An undecomino in the magnetic field B = 2

· · ■ ·
■ ■ ■ ■
■ ■ ■ ·
■ ■ ■ ·

These unit squares have the origin at the picture's lower left corner. Bound the lowest eigenvalue λ₁ of the continuum (−i∇ − A)², with curl A = B and hard walls.

Bounds, including that on |A|, are rounded outwards (lower ones down, upper ones up). Percentages come from the printed bounds.

The flux is 2×11/2π = 3.50 quanta. Take A = B(−0.5y + 0.9, 0.5x − 0.9).

hull corner | A/B | squared
(0, 0) | (0.9, −0.9) | 1.62
(3, 0) | (0.9, 0.6) | 1.17
(4, 2) | (−0.1, 1.1) | 1.22
(4, 3) | (−0.6, 1.1) | 1.57
(3, 4) | (−1.1, 0.6) | 1.57
(2, 4) | (−1.1, 0.1) | 1.22
(0, 3) | (−0.6, −0.9) | 1.17

So |A| ≤ 1.28B, and by the triangle inequality no √λₙ moves faster than 1.28 per unit of B. If the bound so carried for level n exceeds Ritz value n − 1, Lehmann–Goerisch restores tight lower bounds below n. Each step thus spends at least one level. At B = 0, where Lehmann–Goerisch starts the chain from Liu's bound on a higher level, 2.1372 ≤ λ₁ ≤ 2.1374. Each row carries one bound to the next field, checks it against the Ritz value below it, and encloses λ₁ there.

at the old B | new B | carried bound | Ritz | λ₁
λ₂₅ ≥ 37.83 | 0.1 | (√37.83 − 0.128)² ≥ 36.27 | λ₂₄ ≤ 35.73 | 2.138 to 2.139
λ₂₄ ≥ 35.42 | 0.16 | (√35.42 − 0.0768)² ≥ 34.51 | λ₂₃ ≤ 33.75 | 2.141 to 2.142
λ₂₃ ≥ 33.52 | 0.18 | (√33.52 − 0.0256)² ≥ 33.22 | λ₂₂ ≤ 32.76 | 2.142 to 2.143
λ₂₂ ≥ 32.32 | 0.28 | (√32.32 − 0.128)² ≥ 30.88 | λ₂₁ ≤ 30.27 | 2.148 to 2.149
λ₂₀ ≥ 29.71 | 0.34 | (√29.71 − 0.0768)² ≥ 28.87 | λ₁₉ ≤ 28.43 | 2.154 to 2.155
λ₁₈ ≥ 27.51 | 0.4 | (√27.51 − 0.0768)² ≥ 26.71 | λ₁₇ ≤ 26.47 | 2.160 to 2.161
λ₁₇ ≥ 26.21 | 0.5 | (√26.21 − 0.128)² ≥ 24.91 | λ₁₆ ≤ 24.72 | 2.173 to 2.175
λ₁₆ ≥ 24.51 | 0.64 | (√24.51 − 0.1792)² ≥ 22.76 | λ₁₅ ≤ 22.58 | 2.197 to 2.198
λ₁₅ ≥ 22.42 | 0.72 | (√22.42 − 0.1024)² ≥ 21.46 | λ₁₄ ≤ 21.22 | 2.213 to 2.214
λ₁₄ ≥ 21.16 | 0.86 | (√21.16 − 0.1792)² ≥ 19.54 | λ₁₃ ≤ 19.38 | 2.245 to 2.246
λ₁₂ ≥ 19.10 | 0.94 | (√19.10 − 0.1024)² ≥ 18.21 | λ₁₁ ≤ 18.00 | 2.266 to 2.267
λ₁₁ ≥ 17.96 | 1.08 | (√17.96 − 0.1792)² ≥ 16.47 | λ₁₀ ≤ 16.21 | 2.306 to 2.308
λ₁₀ ≥ 16.18 | 1.2 | (√16.18 − 0.1536)² ≥ 14.96 | λ₉ ≤ 14.67 | 2.346 to 2.347
λ₉ ≥ 14.61 | 1.32 | (√14.61 − 0.1536)² ≥ 13.45 | λ₈ ≤ 13.24 | 2.389 to 2.390
λ₈ ≥ 13.19 | 1.36 | (√13.19 − 0.0512)² ≥ 12.82 | λ₇ ≤ 12.60 | 2.404 to 2.405
λ₇ ≥ 12.57 | 1.5 | (√12.57 − 0.1792)² ≥ 11.33 | λ₆ ≤ 11.25 | 2.460 to 2.462
λ₆ ≥ 11.21 | 1.72 | (√11.21 − 0.2816)² ≥ 9.403 | λ₅ ≤ 9.313 | 2.559 to 2.560
λ₅ ≥ 9.219 | 1.92 | (√9.219 − 0.256)² ≥ 7.729 | λ₄ ≤ 7.660 | 2.659 to 2.661
λ₄ ≥ 7.638 | 2 | (√7.638 − 0.1024)² ≥ 7.082 | λ₃ ≤ 6.300 | 2.70259 to 2.70269

After 19 steps with 1381 quintic functions (8.1 s), 2.70259 ≤ λ₁ ≤ 2.70269, a width of 0.018% of the magnetic shift, which is about 2.70269 − 2.1372 = 0.56549. Also 4.225 ≤ λ₂ ≤ 4.227 and 6.293 ≤ λ₃ ≤ 6.300. The Landau bound λ₁ ≥ B reaches 74% of λ₁, and the diamagnetic bound, which is the field-free 2.1372, reaches 79%. Uncertified, the field-free state has the position covariance C ≈ [0.311, 0.024; 0.024, 0.311], so its shift B² det C/tr C ≈ 0.618 in the best linear gauge is 1.09 times the true one.